Order of two Bloch levels at k = (0, 1/2) in an oblique lattice with plane group p2

A particle in the infinite continuum has H = −∇² + V, with

V = 0.2 C₁ − 0.1 C₂
C₁ = cos x
C₂ = cos(x − y)

The coordinates are the phases bᵢ·r of the cell's reciprocal basis, so ∇² = ∂x² + 0.5∂x∂y + 1.25∂y², with energies in units of ħ²b₁²/2m. Reciprocal vectors G = (h, j) have integer entries, and |G|² = h² + 0.5hj + 1.25j².

At Bloch vector k = (0, 1/2), sector A is even under (x, y) → (−x, −y). Sector B is odd under (−x, −y). Bound their lowest levels, E_A and E_B, and Δ = E_B − E_A.

Bounds are rounded outwards (lower ones down, upper ones up). Percentages, and bounds on Δ for this V, come from the printed numbers.

Term by term, V ≥ v = −(0.2×1 + 0.1×1) = −0.3.

Sector A has symmetrized waves of kinetic energy 0.3125, 1.0625, 1.5625, …, of which seven are needed.

function | kinetic energy t | mean square
f₁ = cos(y/2) | 0.3125 | 1/2
f₂ = cos(x − y/2) | 1.0625 | 1/2
f₃ = cos(x + y/2) | 1.5625 | 1/2
f₄ = cos(3y/2) | 2.8125 | 1/2
f₅ = cos(x − 3y/2) | 3.0625 | 1/2
f₆ = cos(2x − y/2) | 3.8125 | 1/2
f₇ = cos(2x + y/2) | 4.8125 | 1/2

C₁f₁ = (1/2) f₂ + (1/2) f₃
C₂f₁ = (1/2) f₂ + (1/2) f₅
Vf₁ = 0.05 f₂ + 0.1 f₃ − 0.05 f₅
C₁f₃ = (1/2) f₁ + (1/2) f₇
C₂f₃ = (1/2) f₄ + (1/2) f₆
Vf₃ = 0.1 f₁ − 0.05 f₄ − 0.05 f₆ + 0.1 f₇

So f₁ has energy θ = 0.3125, and squared couplings (after normalization) w₂ = 0.05² = 0.0025, w₃ = 0.1² = 0.01 and w₅ = 0.05² = 0.0025. Orthogonal to f₁ and f₃, H ≥ t + v ≥ 1.0625 − 0.3 = 0.7625. So E = 0.2981 is a lower bound if the Schur complement of H − E on f₁ and f₃ is nonnegative. Each other function lowers that by at most the product of its couplings over t + v − E, which leaves 1/2 × [[a, b], [b, c]], with
a = 0.0144 − 0.0025/0.4644 − 0.0025/2.4644 ≥ 0.008
c = 1.2644 − 0.0025/2.2144 − 0.0025/3.2144 − 0.01/4.2144 ≥ 1.26012
b = 0.1
As a > 0 and ac ≥ b², E_A ≥ 0.2981. From above, f₁ + u f₃ has energy (0.3125 + 0.2 u + 1.5625 u²)/(1 + u²), and u = −0.079 gives E_A ≤ 0.3046.

Sector B starts at t = 0.3125, 1.0625, 1.5625, …, of which six are needed.

function | t | mean square
g₁ = sin(y/2) | 0.3125 | 1/2
g₂ = sin(x − y/2) | 1.0625 | 1/2
g₃ = sin(x + y/2) | 1.5625 | 1/2
g₄ = sin(x − 3y/2) | 3.0625 | 1/2
g₅ = sin(2x − y/2) | 3.8125 | 1/2
g₆ = sin(2x − 3y/2) | 5.3125 | 1/2

C₁g₁ = −(1/2) g₂ + (1/2) g₃
C₂g₁ = (1/2) g₂ − (1/2) g₄
Vg₁ = −0.15 g₂ + 0.1 g₃ + 0.05 g₄
C₁g₂ = −(1/2) g₁ + (1/2) g₅
C₂g₂ = (1/2) g₁ + (1/2) g₆
Vg₂ = −0.15 g₁ + 0.1 g₅ − 0.05 g₆

Here θ = 0.3125, and w₂ = 0.15² = 0.0225, w₃ = 0.1² = 0.01 and w₄ = 0.05² = 0.0025. Keeping g₁ and g₂, with E = 0.2727 below 1.5625 − 0.3:
a = 0.0398 − 0.01/0.9898 − 0.0025/2.4898 ≥ 0.02869
c = 0.7898 − 0.01/3.2398 − 0.0025/4.7398 ≥ 0.78618
b = −0.15
As a > 0 and ac ≥ b², E_B ≥ 0.2727. From above, g₁ + u g₂ has energy (0.3125 − 0.3 u + 1.0625 u²)/(1 + u²), and u = 0.19 gives E_B ≤ 0.2837.

So far −0.0319 ≤ Δ ≤ −0.0144, which already puts B lower. Now let P project on a sector's n functions of least kinetic energy, listed above or not. Ritz's upper bound ignores the rest. Schur's lower bound keeps the couplings to them, but lowers V to −0.3 among them. Aronszajn's lowers W = V + 0.3 ≥ 0 to WP(PWP)⁻¹PW, and also bounds the second level, which Temple's inequality needs.

sector | n | Ritz (upper) | Schur | Aronszajn | Temple | (upper − best lower)/splitting | time
A | 1 | 0.313 | 0.295 | 0.296 | 0.280 | 67% | 4 ms
A | 3 | 0.3013 | 0.3002 | 0.3002 | 0.2979 | 4.3% | 3 ms
A | 7 | 0.300377 | 0.300355 | 0.300356 | 0.300259 | 0.083% | 3 ms
A | 17 | 0.30035715 | 0.30035714 | 0.30035714 | 0.30035714 | 4.0×10⁻⁵% | 4 ms
B | 1 | 0.313 | 0.257 | 0.265 | 0.249 | 190% | 3 ms
B | 3 | 0.2762 | 0.2749 | 0.2749 | 0.2723 | 5.1% | 3 ms
B | 7 | 0.275099 | 0.275058 | 0.275059 | 0.274872 | 0.16% | 4 ms
B | 17 | 0.27506072 | 0.27506071 | 0.27506071 | 0.27506069 | 4.0×10⁻⁵% | 4 ms

Hence −0.02529644 ≤ Δ ≤ −0.02529642, and B is lower. Among all the levels at this k (uncertified), E_A is band 2 and E_B is band 1.

First-order perturbation theory gives Δ = 0, missing the splitting. Second order gives 0.3125 − 0.0025/0.75 − 0.01/1.25 − 0.0025/2.75 ≈ 0.300258 for A, which is provably too low, by about 0.39% of |Δ|. For B it gives 0.3125 − 0.0225/0.75 − 0.01/1.25 − 0.0025/2.75 ≈ 0.273591, which is provably too low, by about 5.8% of |Δ|.

With λV in place of V, the two unrounded second-order sums predict Δ ≈ −0.02667 λ².

λ | predicted | certified Δ
−1 | −0.0267 | [−0.0253, −0.0252]
0.25 | −0.00167 | [−0.00167, −0.00166]
0.5 | −0.00667 | [−0.00658, −0.00657]
1 | −0.0267 | [−0.0253, −0.0252]
2 | −0.107 | [−0.0890, −0.0889]
4 | −0.427 | [−0.260, −0.259]